Two-dimensional H₂⁺ at a bond length of 1.5 in a trap: a lower bound from the local energy, built term by term

An electron moves in the xz plane around two fixed nuclei on the z axis: A, of charge 1, at z = −0.75, and B, of charge 1, at z = 0.75. Its distances are a from A, b from B and r from the origin. A harmonic trap of frequency 1 is centred on the origin. E is the ground-state energy. In atomic units, without the constant Coulomb energy between A and B,
  H = −∇²/2 + V, with V = −1/a − 1/b + r²/2.
A large variational calculation gives E ≈ −2.59807 (computed). The task is to prove a lower bound without a basis set.

Use the elliptic coordinates λ = 2(a + b)/3 and μ = 2(a − b)/3, and let p = λ² − μ², so that λ ≥ 1, −1 ≤ μ ≤ 1 and V = 9(−1 + λ² + μ²)/32 − 8λ/(3p). The lowest state is unique and has no nodes, so it is a function of λ and μ that is even in μ. With Δ = ∇²,
  |∇λ|² = 16(λ² − 1)/(9p), |∇μ|² = 16(1 − μ²)/(9p), ∇λ·∇μ = 0, Δλ = 16λ/(9p), Δμ = −16μ/(9p).

The local energy of φ = exp(−S) is
  W = Hφ/φ = V + ΔS/2 − |∇S|²/2.
For any state ψ of this form, integration by parts gives ⟨ψ|H − W|ψ⟩ = ∫|∇ψ − ψ∇φ/φ|²/2 ≥ 0, so E ≥ inf W (Barta's inequality). Here S must be finite inside the region. It may have cusps, but no kink across a line, which would add a delta function to W. W is concave in the coefficients of S, so optimizing them is a convex problem with one constraint for each configuration, and only a few constraints are active. Adding a multiple of f to S changes W at the rate Δf/2 − ∇S·∇f. It can raise the best bound by at most its coefficient times the sum of these rates, weighted by the active constraints' Lagrange multipliers. Limits are for ε → 0⁺. Where W diverges, the constraint is that its leading coefficient is not negative, and the rates are those of that coefficient. The rates use the printed coefficients. Multipliers and optimized values are only computed. The multipliers add up to 1, apart from those where W diverges, and negligible ones are left out. “Proved” means that W ≥ the bound, with its denominators cleared, was verified rigorously for all configurations by Bernstein subdivision. Proved bounds are rounded down, and the gaps and their percentages come from the bounds and E as printed.

Start with S = αλ, for which
  W = −8α²(λ² − 1)/(9p) + 9(−1 + λ² + μ²)/32 + 8(α − 3)λ/(9p).
With α = 3, E ≥ −7.8 is proved, which leaves a gap of 5.2 to the computed E.
At the optimum, the active constraint is:
  (1) λ = 1.087, μ = 1 (on the axis, 0.065 from B): multiplier 1
Constraint (1) lies on μ = 1, where
  W = −8α²/9 + 9λ²/32 + 8(α − 3)λ/(9(λ² − 1)).

Each new term comes from a scan of simple ones, with constants sized from the variational wave function. Every candidate in turn is added, with all the coefficients roughly optimized, and one is picked by how much of the gap it closes, with a penalty for a long Δf. The other candidates shown are sampled afterwards, favouring those that gain, but leaving out any that beat it or nearly tie. Pairs of the candidates shown are tried too, though some may be skipped. A pair is kept only if it looks clearly better than those tried that include the term picked and have no tiny coefficient. The search also tries dropping a term that it added earlier, or changing any constant in it. These tries are reported only when they are adopted.

Round 1. About 45 candidates are tried for a term βf, including these:
  f = ln(2 + μ²), Δf = (32(1 − 2μ²)/(2 + μ²) + 64(μ⁴ − μ²)/(2 + μ²)²)/(9p).
  f = ln(0.5 + λ²), Δf = (32(2λ² − 1)/(0.5 + λ²) + 64(λ² − λ⁴)/(0.5 + λ²)²)/(9p).
  f = ln(1.5 − μ²), Δf = (32(2μ² − 1)/(1.5 − μ²) + 64(μ⁴ − μ²)/(1.5 − μ²)²)/(9p).
  f = ln(3 − μ²), Δf = (32(2μ² − 1)/(3 − μ²) + 64(μ⁴ − μ²)/(3 − μ²)²)/(9p).
  f = λ², Δf = 32(2λ² − 1)/(9p).
With all the coefficients optimized again:
  f | rate at (1) | best β | bound
  ln(2 + μ²) | −3.3 | −1.9 | −2.8
  ln(0.5 + λ²) | −0.44 | −0.28 | −7.6
  ln(1.5 − μ²) | 20 | 0.36 | −4.0
  ln(3 − μ²) | 4.9 | 1.3 | −3.3
  λ² | 1.8 | 0.069 | −7.6
Keep ln(2 + μ²), so that S = αλ + β ln(2 + μ²).
With β = −1.9 and α = 1.8, E ≥ −2.83 is proved, which leaves a gap of 0.23.
At the optimum, the active constraints are:
  (1) λ = 1.15, μ = 0 (in the midplane): multiplier 0.73
  (2) λ = 1.15, μ = 1 (on the axis, 0.11 from B): multiplier 0.27
Constraint (1) lies on μ = 0, where
  W = 8β/(9λ²) − 8α²(λ² − 1)/(9λ²) + 8(α − 3)/(9λ) + 9(λ² − 1)/32.

Round 2. About 45 candidates are tried for a term γf, including these:
  f = ln(0.5 + μ²), Δf = (32(1 − 2μ²)/(0.5 + μ²) + 64(μ⁴ − μ²)/(0.5 + μ²)²)/(9p).
  f = λ².
  f = ln(3 + λ), Δf = (16λ/(3 + λ) − 16(λ² − 1)/(3 + λ)²)/(9p).
  f = μ², Δf = 32(1 − 2μ²)/(9p).
  f = ln(0.3 + λ²μ²), Δf = (32(λ² − μ²)/(0.3 + λ²μ²) + 64(λ²μ⁴ − λ⁴μ²)/(0.3 + λ²μ²)²)/(9p).
With all the coefficients optimized again:
  f | rates at (1), (2) | weighted sum | best γ | bound
  ln(0.5 + μ²) | 2.7, −3.7 | 0.97 | 0.11 | −2.779
  λ² | 0.42, 1.7 | 0.77 | 0.15 | −2.701
  ln(3 + λ) | −0.014, −0.059 | −0.026 | −5.0 | −2.711
  μ² | 1.3, −5.5 | −0.54 | −0.19 | −2.743
  ln(0.3 + λ²μ²) | 5.9, −5.2 | 2.9 | 0.019 | −2.799
Keep λ², so that S = αλ + β ln(2 + μ²) + γλ².
With γ = 0.15, β = −1.823 and α = 1.485, E ≥ −2.703 is proved, which leaves a gap of 0.10.
At the optimum, the active constraints are:
  (1) λ = 1.42, μ = 0 (in the midplane): multiplier 0.85
  (2) λ = 1, μ = 0 (between A and B, in the midplane): W = 8α/9 + 8β/9 + 16γ/9 − 8/3, multiplier 0.15
  (3) λ = 1 + ε, μ = 1 (at B): εW → 4α/9 − 8β/27 + 8γ/9 − 4/3, multiplier 1.7

Round 3. Try other constants in the term ln(2 + μ²), written as ln(k + μ²):
  k = 0.3: −3.961
  k = 1: −2.991
  k = 5: −2.667
  k = 10: −2.732
Keep k = 5, so that S = αλ + β ln(5 + μ²) + γλ².
With γ = 0.15, β = −3.7 and α = 1.474, E ≥ −2.67 is proved, which leaves a gap of 0.072.
At the optimum, the active constraints are:
  (1) λ = 1.417, μ = 0.85 (0.43 from B): multiplier 0.66
  (2) λ = 1, μ = 0.85 (between A and B, 0.11 from B): multiplier 0.34
Constraint (2) lies on λ = 1, where
  W = 9μ²/32 + 8(α + 2γ − 3)/(9(1 − μ²)) − 16βμ²/(9(1 − μ²)(5 + μ²)) + 16β/(9(5 + μ²)) − 32(β² + β)μ²/(9(5 + μ²)²).

Round 4. About 35 candidates are tried for a term δf, including these:
  f = μ²/λ², Δf = 32(1/λ² − 3μ²/λ⁴)/(9p).
  f = μ⁴, Δf = 64(3μ² − 4μ⁴)/(9p).
  f = ln(3 − μ²).
  f = μ²/(2 + μ²), Δf = (32(1 − 2μ²)/(2 + μ²) + 32(6μ⁴ − 5μ²)/(2 + μ²)² + 128(μ⁴ − μ⁶)/(2 + μ²)³)/(9p).
  f = ln(0.5 + μ²).
  f = μ².
  f = 1/(4 + μ) + 1/(4 − μ), Δf = (16μ/(4 + μ)² + 32(1 − μ²)/(4 + μ)³ − 16μ/(4 − μ)² + 32(1 − μ²)/(4 − μ)³)/(9p).
With all the coefficients optimized again:
  f | rates at (1), (2) | weighted sum | best δ | bound
  μ²/λ² | 1.65, −4.16 | −0.33 | −0.0055 | −2.666
  μ⁴ | 1.3, 5.8 | 2.8 | 0.021 | −2.630
  ln(3 − μ²) | −0.15, −0.70 | −0.34 | −0.17 | −2.635
  μ²/(2 + μ²) | −0.082, −0.38 | −0.18 | −0.37 | −2.611
  ln(0.5 + μ²) | −0.29, −1.3 | −0.63 | −0.084 | −2.613
  μ² | 0.10, 0.47 | 0.23 | 0.30 | −2.626
  1/(4 + μ) + 1/(4 − μ) | 0.0060, 0.028 | 0.013 | 4.8 | −2.629
Keep μ²/(2 + μ²), so that S = αλ + β ln(5 + μ²) + γλ² + δμ²/(2 + μ²).
With δ = −0.37, γ = 0.154, β = −3.243 and α = 1.4466, E ≥ −2.611 is proved, which leaves a gap of 0.013.
At the optimum, the active constraints are:
  (1) λ = 1, μ = 0.57 (between A and B, 0.32 from B): multiplier 0.4
  (2) λ = 1.422, μ = 0.58 (0.63 from B): multiplier 0.31
  (3) λ = 1.42, μ = 1 (on the axis, 0.32 from B): multiplier 0.29
  (4) λ = 1 + ε, μ = 1 (at B): εW → 4α/9 − 4β/27 + 8γ/9 − 16δ/81 − 4/3, multiplier 1.1

Round 5. Try other constants in the term ln(5 + μ²), written as ln(k + μ²):
  k = 2: −2.6238
  k = 10: −2.6045
  k = 30: −2.6120
Keep k = 10, so that S = αλ + β ln(10 + μ²) + γλ² + δμ²/(2 + μ²).
With δ = −0.607, γ = 0.155, β = −5.378 and α = 1.4425, E ≥ −2.6046 is proved, which leaves a gap of 0.0065.
At the optimum, the active constraints are:
  (1) λ = 1.42, μ = 0.9 (0.39 from B): multiplier 0.56
  (2) λ = 1, μ = 0 (between A and B, in the midplane): W = 8α/9 + 8β/45 + 16γ/9 + 8δ/9 − 8/3, multiplier 0.28
  (3) λ = 1, μ = 0.9 (between A and B, 0.075 from B): multiplier 0.16

Round 6. About 30 candidates are tried for a term ηf, including these:
  f = 1/(2 + μ) + 1/(2 − μ), Δf = (16μ/(2 + μ)² + 32(1 − μ²)/(2 + μ)³ − 16μ/(2 − μ)² + 32(1 − μ²)/(2 − μ)³)/(9p).
  f = λ/(1 + λ), Δf = −16(λ − 2)/(9(1 + λ)²(λ² − μ²)).
  f = 1/λ², Δf = 32(2/λ² − 3/λ⁴)/(9p).
  f = 1/λ, Δf = 16(1/λ − 2/λ³)/(9p).
With all the coefficients optimized again:
  f | rates at (1), (2), (3) | weighted sum | best η | bound
  1/(2 + μ) + 1/(2 − μ) | −0.015, 0.44, −0.096 | 0.099 | 0.010 | −2.6039
  λ/(1 + λ) | −0.409, 0.222, 1.17 | 0.020 | 0.23 | −2.6009
  1/λ² | 2.3, −1.8, −9.4 | −0.72 | −0.0058 | −2.6018
  1/λ | 1.4, −0.89, −4.7 | −0.22 | −0.019 | −2.6016
Keep λ/(1 + λ), so that S = αλ + β ln(10 + μ²) + γλ² + δμ²/(2 + μ²) + ηλ/(1 + λ).
With η = 0.23, δ = −0.604, γ = 0.179, β = −5.38 and α = 1.3387, E ≥ −2.6011 is proved, which leaves a gap of 0.0030.
At the optimum, the active constraints are:
  (1) λ = 1.067, μ = 0.9 (0.13 from B): multiplier 0.4
  (2) λ = 1.07, μ = 0 (in the midplane): multiplier 0.24
  (3) λ = 1.65, μ = 0 (in the midplane): multiplier 0.2
  (4) λ = 1.65, μ = 0.9 (0.56 from B): multiplier 0.16

Round 7. About 25 candidates are tried for a term ζf, including these:
  f = 1/(2 + μ) + 1/(2 − μ).
  f = μ²/(0.5 + μ²), Δf = (32(1 − 2μ²)/(0.5 + μ²) + 32(6μ⁴ − 5μ²)/(0.5 + μ²)² + 128(μ⁴ − μ⁶)/(0.5 + μ²)³)/(9p).
  f = ln(λ² + μ²), Δf = 64/(9(λ² + μ²)²).
  f = 1/(0.5 + λ + μ) + 1/(0.5 + λ − μ), Δf = (16(μ − λ)/(0.5 + λ + μ)² + 32(λ² − μ²)/(0.5 + λ + μ)³ − 16(λ + μ)/(0.5 + λ − μ)² + 32(λ² − μ²)/(0.5 + λ − μ)³)/(9p).
  f = μ⁶, Δf = 32(5μ⁴ − 6μ⁶)/(3p).
With all the coefficients optimized again:
  f | rates at (1), (2), (3), (4) | weighted sum | best ζ | bound
  1/(2 + μ) + 1/(2 − μ) | −0.056, 0.39, 0.16, −0.0097 | 0.10 | 0.011 | −2.60038
  μ²/(0.5 + μ²) | −1.1, 3.1, 1.3, −0.19 | 0.53 | 0.0030 | −2.59972
  ln(λ² + μ²) | 0.59, 2.0, −2.2, −2.5 | −0.12 | no gain (meaning under about 1% of what is left to gain)
  1/(0.5 + λ + μ) + 1/(0.5 + λ − μ) | −0.21, 0.57, 1.1, 2.6 | 0.69 | 0.00021 | −2.60086
  μ⁶ | 5.8, 0, 0, 0.99 | 2.5 | 0.00048 | −2.60036
Keep μ²/(0.5 + μ²), so that S = αλ + β ln(10 + μ²) + γλ² + δμ²/(2 + μ²) + ηλ/(1 + λ) + ζμ²/(0.5 + μ²).
With ζ = 0.003, η = 0.23, δ = −0.619, γ = 0.179, β = −5.3505 and α = 1.33833, E ≥ −2.59977 is proved, which leaves a gap of 0.0017.
The search went further, but those steps are left out, as each gained little or was not proved.

In all, S = 1.33833λ − 5.3505 ln(10 + μ²) + 0.179λ² − 0.619μ²/(2 + μ²) + 0.23λ/(1 + λ) + 0.003μ²/(0.5 + μ²)
gives E ≥ −2.59977. The gap is 0.033% of the first one. Optimized, all the terms give −2.59972, and leaving out one that was added earlier would give:
  without ln(10 + μ²): −2.87
  without λ²: −2.633
  without μ²/(2 + μ²): −2.661
  without λ/(1 + λ): −2.6033